Ising model on the centred square lattice, with J₁, J₂, J₂′, Y and h

The infinite centred square lattice consists of the integer points (x, y), of type A where x + y is even and B where it is odd, with metric R² = x² + y². Each site has a spin σ = ±1, and H = Σ J σᵢσⱼ + Σ Y σᵢσⱼσₖσₗ − Σ h σᵢ, counting each pair once, with couplings labelled by symmetry class. Y acts on every image of the square (0,0), (1,0), (0,1), (1,1) (1 per site).

class | R² | example | pairs per site
1 | 1 | (0,0) to (1,0), A–B | 2
2 | 2 | (0,0) to (1,1), A–A | 1
2′ | 2 | (1,0) to (0,1), B–B | 1

Bound the ground-state energy per site, E₀, for (J₁, J₂, J₂′, Y, h) = (8, 4, 2, −1, 2), (12, −2, 12, 3, 1) and (8, 5, −3, 1, 19).

With spatial averages M = ⟨σ⟩, C = ⟨σᵢσⱼ⟩ and U = ⟨σᵢσⱼσₖσₗ⟩, the energy per site is E = 2J₁C₁ + J₂C₂ + J₂′C₂′ + YU − (1/2)hM_A − (1/2)hM_B. An inequality that holds in every state of a small cluster can be averaged over all the cluster's symmetry images. That makes it a linear constraint on these moments in any configuration, periodic or not. Below, a, b, c, … are the values on a cluster's sites, in order, and brackets give the classes of their pairs. Each step adds a constraint that the last optimum violates, and minimizes E again. The steps were picked from a wider search, with the final certificate known.

For (8, 4, 2, −1, 2), E = −M_A − M_B + 16C₁ + 4C₂ + 2C₂′ − U. Term by term, E ≥ −25 at the moments (M_A, M_B, C₁, C₂, C₂′, U) = (1, 1, −1, −1, −1, 1).
On the pair a (0,0), b (1,0) [types AB; in class 1], L₁ = ⟨(1−a)(1−b)⟩ = 1 − M_A − M_B + C₁ ≥ 0. It was −2 at the last optimum; now linear programming gives E ≥ −23 at (1, −1, −1, −1, −1, 1).
On (0,0), (1,1) [types AA; in class 2], L₂ = ⟨(1−a)(1−b)⟩ = 1 − 2M_A + C₂ ≥ 0. It was −2, but (0, 0, −1, −1, −1, 1) still reaches −23.
On the right triangle a (0,0), b (1,0), c (1,1) [types ABA; ab, bc in class 1; ac in 2], ⟨(a+b+c)²⟩ = 3 + 4C₁ + 2C₂ ≥ 1, as the sum is odd, so L₃ = 1 + 2C₁ + C₂ ≥ 0. It was −2; now E ≥ −15 at (1, −1, −1, 1, −1, 1).
On (0,0), (1,0), (0,1) [types ABB; ab, ac in 1; bc in 2′], (a+b+c)² ≥ 1 gives L₄ = 1 + 2C₁ + C₂′ ≥ 0. It was −2; now E ≥ −11 at (1, −1, −1, 1, 1, 1).
The certificate is E + 11 = L₁ + 4L₃ + 2L₄ + 3(1 + C₁) + (1 − U), in which no term is negative. From above, a search of periodic cells suggests σ = +1 on type A and σ = −1 on type B. Per cell 4 of 4, 0 of 2 and 0 of 2 pairs are antiparallel, which matches the optimum, so E₀ = −11.
Relative to the ordering energy (a uniformly random configuration’s energy minus this one’s), 11, the gap went 127%, 109%, 109%, 36%, 0, and dropping one constraint reopens it to 18% (L₁), 73% (L₃) or 36% (L₄). For general couplings the multipliers are h/2 on L₁, 0 on L₂, J₂ on L₃, J₂′ on L₄, (4J₁ − 4J₂ − 4J₂′ − h)/2 on (1 + C₁) and −Y on (1 − U). Varying h alone, the proof holds for 0 ≤ h ≤ 8.

For (12, −2, 12, 3, 1), E = −(1/2)M_A − (1/2)M_B + 24C₁ − 2C₂ + 12C₂′ + 3U. With L₁ to L₄, E ≥ −35/2 at (1, 0, 0, 1, −1, −1).
The certificate is E + 35/2 = (1/2)L₁ + (47/4)L₄ + 2(1 − C₂) + (1/4)(1 + C₂′) + 3(1 + U). Take σ = −1 only at (1,0), with periods (2,0), (0,2) (4-site √2×√2 cell). Per cell 4 of 8, 0 of 4 and 4 of 4 pairs are antiparallel, which matches the optimum, so E₀ = −35/2.
Relative to the ordering energy, 35/2, dropping one constraint reopens the gap to 2.9% (L₁) or 134% (L₄). The simpler choice of σ = +1 on type A and σ = −1 on type B has moments (1, −1, −1, 1, 1, 1), so the certificate's nonzero terms are 1 + C₂′ = 2 and 1 + U = 2, and it lies (1/4)·2 + 3·2 = 13/2 above the lower bound.

For (8, 5, −3, 1, 19), E = −(19/2)M_A − (19/2)M_B + 16C₁ + 5C₂ − 3C₂′ + U. With L₁ to L₄, E ≥ −37/2 at (0, 1, 0, −1, 1, −1).
The certificate is E + 37/2 = (19/2)L₁ + (13/4)L₃ + (7/4)(1 + C₂) + 3(1 − C₂′) + (1 + U). Take σ = −1 only at (0,0), with periods (2,0), (0,2) (4-site √2×√2 cell). Per cell 4 of 8, 4 of 4 and 0 of 4 pairs are antiparallel, which matches the optimum, so E₀ = −37/2.
Relative to the ordering energy, 37/2, dropping one constraint reopens the gap to 84% (L₁) or 35% (L₃). For general couplings the multipliers are h/2 on L₁, 0 on L₂, (4J₁ − h)/4 on L₃, (4J₂ + h − 4J₁)/4 on (1 + C₂), −J₂′ on (1 − C₂′) and Y on (1 + U). Varying h alone, the proof holds for 12 ≤ h ≤ 32.

The searches whose results were kept took under 0.01 s, with candidate clusters and inequalities already listed.